A moment bootstrap for the t–J model on the tetramerized chain at n = 3/4

Spin-½ electrons move on an infinite one-dimensional lattice with sites A, B, C and D in each cell, and the operators c are projected so that no site is doubly occupied. Each cell's bonds, with the far end's cell offset in brackets, are of three types:
  α (in tetramers): A–B, C–D, with t = 1, J = 0.4
  β (in tetramers): B–C, with t = 1, J = 0.4
  γ (between tetramers): D–A(1), with t = 0.3, J = 0.04
Each site has two bonds.

  H = Σ_bonds [−t T_ij + J(S_i·S_j − (1/4) n_i n_j)],

with T_ij = Σ_σ (c†_iσ c_jσ + h.c.), n_i = n_i↑ + n_i↓ and S_i the spin at i. There are n = 3/4 electrons per site, or 3 per cell, and e is the ground-state energy per site. Which families of operators raise the lower bound on e most?

Bounds on e are rounded outwards (lower ones down, upper ones up). Gaps and percentages come from the rounded bounds.

For any operators O_a, the matrix ⟨O_a† O_b⟩ is positive semidefinite. The expectation values (moments) of a ground state averaged over the symmetries of H obey this. So the least energy of all symmetric moments that do, and that have the given density, is a lower bound, which a sum of squares certifies. Sites are named by position, so B1 is site B of cell 1. The equations of motion
  [c↑(A1), H] = −0.3 c↑(D0) − c↑(B1) − 0.01 n(D0) c↑(A1) + 0.02(S(D0)·σ c(A1))↑ + 0.15 n(A1) c↑(D0) − 0.3(S(A1)·σ c(D0))↑ − 0.1 n(B1) c↑(A1) + 0.2(S(B1)·σ c(A1))↑ + 0.5 n(A1) c↑(B1) − (S(A1)·σ c(B1))↑,
  [c↑(B0), H] = −[c↑(A0) + c↑(C0)] − 0.1 [n(A0) + n(C0)] c↑(B0) + 0.2([S(A0) + S(C0)]·σ c(B0))↑ + 0.5 n(B0) [c↑(A0) + c↑(C0)] − (S(B0)·σ [c(A0) + c(C0)])↑
suggest which O to try, with σ the Pauli matrices.

Positive density matrices on single bonds, kept throughout, give e ≥ −0.57109. At that optimum the amplitudes g = ⟨c†_i↑ c_j↑⟩ around site A have Σg² = 0.123² + 0.104² ≈ 0.026, within Pauli's limit ⟨n↑⟩(1 − ⟨n↑⟩) = 0.396 × 0.604 ≈ 0.239. Operators are taken from windows: those of radius 0 to 6, counted in bonds, around the site B0 hold 1, 3, 5, 7, 9, 11 and 13 sites. Taking as O every c_i and c†_i in the largest window gains nothing at this precision. That optimum has Σg² = 0.123² + 0.104² ≈ 0.026. The site is empty, spin up or spin down with probabilities 0.208, 0.396 and 0.396, and Cauchy–Schwarz limits Σg² to 0.208 × 0.396 ≈ 0.082.

Upper bounds come from trial states. Uncorrelated sites, filled at random, have energy about −0.04359. A Fermi sea with one fixed spin direction on each site (a net spin of 0.38 per site) gives e ≤ −0.40807. Matrix-product states of bond dimension 16 and 40 give e ≤ −0.51230 and −0.51238. A gap is the distance from a lower bound to −0.51238, relative to the energy −0.04359 + 0.51238 = 0.46879 gained over the uncorrelated sites.

Each round now tries every remaining family and keeps the best. One-site operators fill the window of radius 5, and the others that of radius 4, which has 8 bonds. Here a pair i, j is a bond; a triple i, j, k is any three connected sites; l is two bonds from i; ñ_i = n_i − 2/3. Adjoints and all spin components are included. The 5-site ρ is the density matrix of the sites A0 B0 C0 D0 A1. A ground state also has ⟨[H, O]⟩ = 0, which is tried for number-conserving O of low degree whose equation needs no new moments. Each entry is the rise of the rounded lower bound, in percent of the distance 0.05871 from −0.57109 to the upper bound, and 0 stands for anything under 0.05.
family | new moments at first | round 1 | round 2 | round 3 | round 4
{n_i, S_i, c†_i c_j} | 154 | 29.1 | 4.4 | kept | kept
c_i c_j | 30 | 0 | 0 | 0 | 0
ñ_i c_j | 115 | 0 | 0 | 0 | 0
S_i c_j | 164 | 66.1 | 2.5 | 0.7 | 0
S_i S_j | 43 | 0.8 | 0 | 2.5 | kept
c†_i c_j c_k | 561 | 0 | 0.7 | 0 | 0
ñ_i c_l | 105 | 0 | 0 | 0 | 0
S_i S_l | 41 | 0 | 0 | 0.3 | 0.6
5-site ρ | 547 | 86.9 | kept | kept | kept
⟨[H, O]⟩ = 0 | 0 | no equations | 0.2 | 0.1 | 0
Once {n_i, S_i, c†_i c_j} is in, the gain from S_i S_j grows from 0% to 2.5%. Once 5-site ρ is in, the gain from c†_i c_j c_k grows from 0% to 0.7%. Most of what S_i c_j offered in round 1 is also supplied by 5-site ρ. Most of what {n_i, S_i, c†_i c_j} offered in round 1 is also supplied by 5-site ρ.

In the ladder each row adds to those above it. The last columns are some uncertified means at one optimum. Sums and limits use their unrounded values.
added | moments | largest matrix | seconds for this solve alone | lower bound | gap | T_ij on α | S_i·S_j on α | T_ij on β | S_i·S_j on β | T_ij on γ | Σg² | its Cauchy–Schwarz limit
bonds only | 11 | 2 | <0.1 | −0.57109 | 13% | 0.493 | −0.375 | 0.584 | −0.312 | 0.416 | 0.026 | 0.082
c_i | 36 | 13 | <0.1 | −0.57109 | 13% | 0.493 | −0.375 | 0.584 | −0.312 | 0.416 | 0.026 | 0.082
5-site ρ | 583 | 30 | 0.5 | −0.52008 | 1.6% | 0.472 | −0.282 | 0.609 | −0.166 | 0.261 | 0.018 | 0.075
{n_i, S_i, c†_i c_j} | 693 | 30 | 0.7 | −0.51751 | 1.1% | 0.470 | −0.283 | 0.625 | −0.160 | 0.195 | 0.016 | 0.074
S_i S_j | 775 | 36 | 1 | −0.51604 | 0.78% | 0.470 | −0.279 | 0.626 | −0.163 | 0.188 | 0.016 | 0.074
S_i S_l | 896 | 43 | 1 | −0.51568 | 0.70% | 0.470 | −0.279 | 0.626 | −0.163 | 0.186 | 0.016 | 0.074
A spin with two neighbours has Σ_j S_i·S_j ≥ −1. In the row 'c_i', site A holds a spin with probability 0.792, which allows −0.792, yet the sum is −0.813. The later rows respect this to 0.01 at that site.

From the bound −0.51568 after round 4, leaving out 5-site ρ costs 0.00533; {n_i, S_i, c†_i c_j} costs 0.00440; S_i S_j costs 0.00164; S_i S_l costs 0.00036; c_i costs next to nothing.

The gap 0.00330 of the best bound splits among the terms of H by the difference of their uncertified means:
term | coefficient per site | mean in the bound | in the best trial state | part of the gap
T_ij on α bonds | −0.5 | 0.4700 | 0.4684 | 0.0008
S_i·S_j on α bonds | 0.2 | −0.2793 | −0.2763 | 0.0006
n_i n_j on α bonds | −0.05 | 0.5026 | 0.5021 | 0.00003
T_ij on β bonds | −0.25 | 0.6263 | 0.6420 | −0.0039
S_i·S_j on β bonds | 0.1 | −0.1632 | −0.1580 | 0.0005
n_i n_j on β bonds | −0.025 | 0.3621 | 0.3491 | 0.0003
T_ij on γ bonds | −0.075 | 0.1858 | 0.1277 | 0.0044
S_i·S_j on γ bonds | 0.01 | −0.2129 | −0.1533 | 0.0006
n_i n_j on γ bonds | −0.0025 | 0.6660 | 0.6787 | −0.00003

Result: −0.51568 ≤ e ≤ −0.51238, a gap of 0.70%. The best mean-field energy found, −0.40807, is too high by 0.10431 to 0.10761.